Quantum bond vibrations in the anion of heptafulvene, C₈H₈⁻

In a Su–Schrieffer–Heeger model without Coulomb terms, 9 π electrons in all, each of spin ½, move on 8 carbon atoms, bonded along 1–2–3–4–5–6–7–8–2. The one-electron matrix h has −t on each of the 8 bonds, and each t is the coordinate of its own untruncated oscillator, with the potential (t − 1)²/κ and the quantum ω. In units of an unstrained bond's hopping, κ = 1 and ω = 0.05. Enclose the ground energy E, counted from the free oscillators' zero-point energy.

Bounds are rounded outwards (lower ones down, upper ones up), and both terms of a bond's energy are rounded so as to lower it. The tables' gaps come from the printed numbers.

At t = 1, det(x + h) = (x³ + x² − 2x − 1)(x⁵ − x⁴ − 5x³ + 4x² + 4x − 1). The occupied Hückel levels are −2.091, −1.443, −1.247, −0.216, 0.445, the last singly, which give −9.549. A Lewis structure that doubles 1–2, 3–4, 5–6, at t = 2, gives E ≤ −3·3 = −9.

At any geometry the electrons' energy is at least −tr|X| + μ, with X = h − μ, and tr|X| ≤ tr(A + XA⁻¹X)/2 for every matrix A > 0. That is quadratic in the t's, so H lies above a set of softened harmonic oscillators. For μ = 0 and a diagonal A, each atom adds −A/2. A bond gains −ct², with c the mean of 1/A on its two atoms, and its ground energy is −c/(1 − κc) + (ω/2)(√(1 − κc) − 1).
A = 2.4, as in McClelland's bound, gives E ≥ −8·1.2 − 8(0.7143 + 0.006) = −15.3624. Better, take A = 1.8 on the one atom with one bond, 2.4 on the six atoms with two bonds and 2.9 on the one atom with three bonds:
one bond of type 1–3: c = 235/522, 1 − κc = 287/522, energy −0.8189 − 0.0065
five bonds of type 2–2: c = 5/12, 1 − κc = 7/12, energy −0.7143 − 0.006
two bonds of type 2–3: c = 265/696, 1 − κc = 431/696, energy −0.6149 − 0.0054
So E ≥ −(1·1.8 + 6·2.4 + 1·2.9)/2 − 1·0.8254 − 5·0.7203 − 2·0.6203 = −15.2175.

From above, relaxing the bonds to t = 1 + κp, with p the bond order, moves the levels to −3.29, −2.30, −2.08, −0.46, 0.74, at an elastic cost of 3.001. From the unrounded levels, that determinant gives E ≤ −12.513, and mixing in states with one phonon and one electron–hole pair gives E ≤ −12.535 (20 ms). The tables give upper minus lower bound relative to the upper bound's gain over Hückel, here 2.986. The choice A = |X|, with μ at the Fermi level, makes the inequality exact at one geometry, but here μ lies on the half-filled level, so |X| is singular. The first two rows are worked above, and the last bound is a separate certificate with a full matrix A.
A | E ≥ | gap
a number | −15.3624 | 95%
by number of bonds | −15.2175 | 90%
optimized (0.2 s) | −12.888 | 12%

The optimized A leaves frequencies of 0.03, 0.19, 0.42, 0.46, 0.53, 0.68, 0.72, 0.77 times ω. Against the determinant it loses 0.375, 72% of that in the potential's minimum and 28% in zero-point energy, while the phonon admixture gains 0.022. Uncertified:
bonds | relaxed t | mean t in the lower bound
1–2 | 1.84 | 1.80
2–3, 2–8 | 1.38 | 1.39
3–4, 7–8 | 1.69 | 1.69
4–5, 6–7 | 1.61 | 1.57
5–6 | 1.57 | 1.59

one change | range of relaxed t | E ≥, optimized A | E ≤ | gap
ω = 0.03 | as above | −12.846 | −12.526 | 11%
ω = 0.3 | as above | −13.369 | −12.624 | 24%
ω = 0.5 | as above | −13.698 | −12.681 | 32%
ω = 1 | as above | −14.412 | −12.793 | 50%
κ = 0.1 | 1.04 to 1.08 | −9.906 | −9.845 | 21%
κ = 0.2 | 1.09 to 1.15 | −10.235 | −10.142 | 16%
κ = 0.3 | 1.13 to 1.23 | −10.561 | −10.439 | 14%
κ = 1.2 | 1.43 to 2.02 | −13.575 | −13.138 | 12%
κ = 1.5 | 1.51 to 2.30 | −14.622 | −14.049 | 13%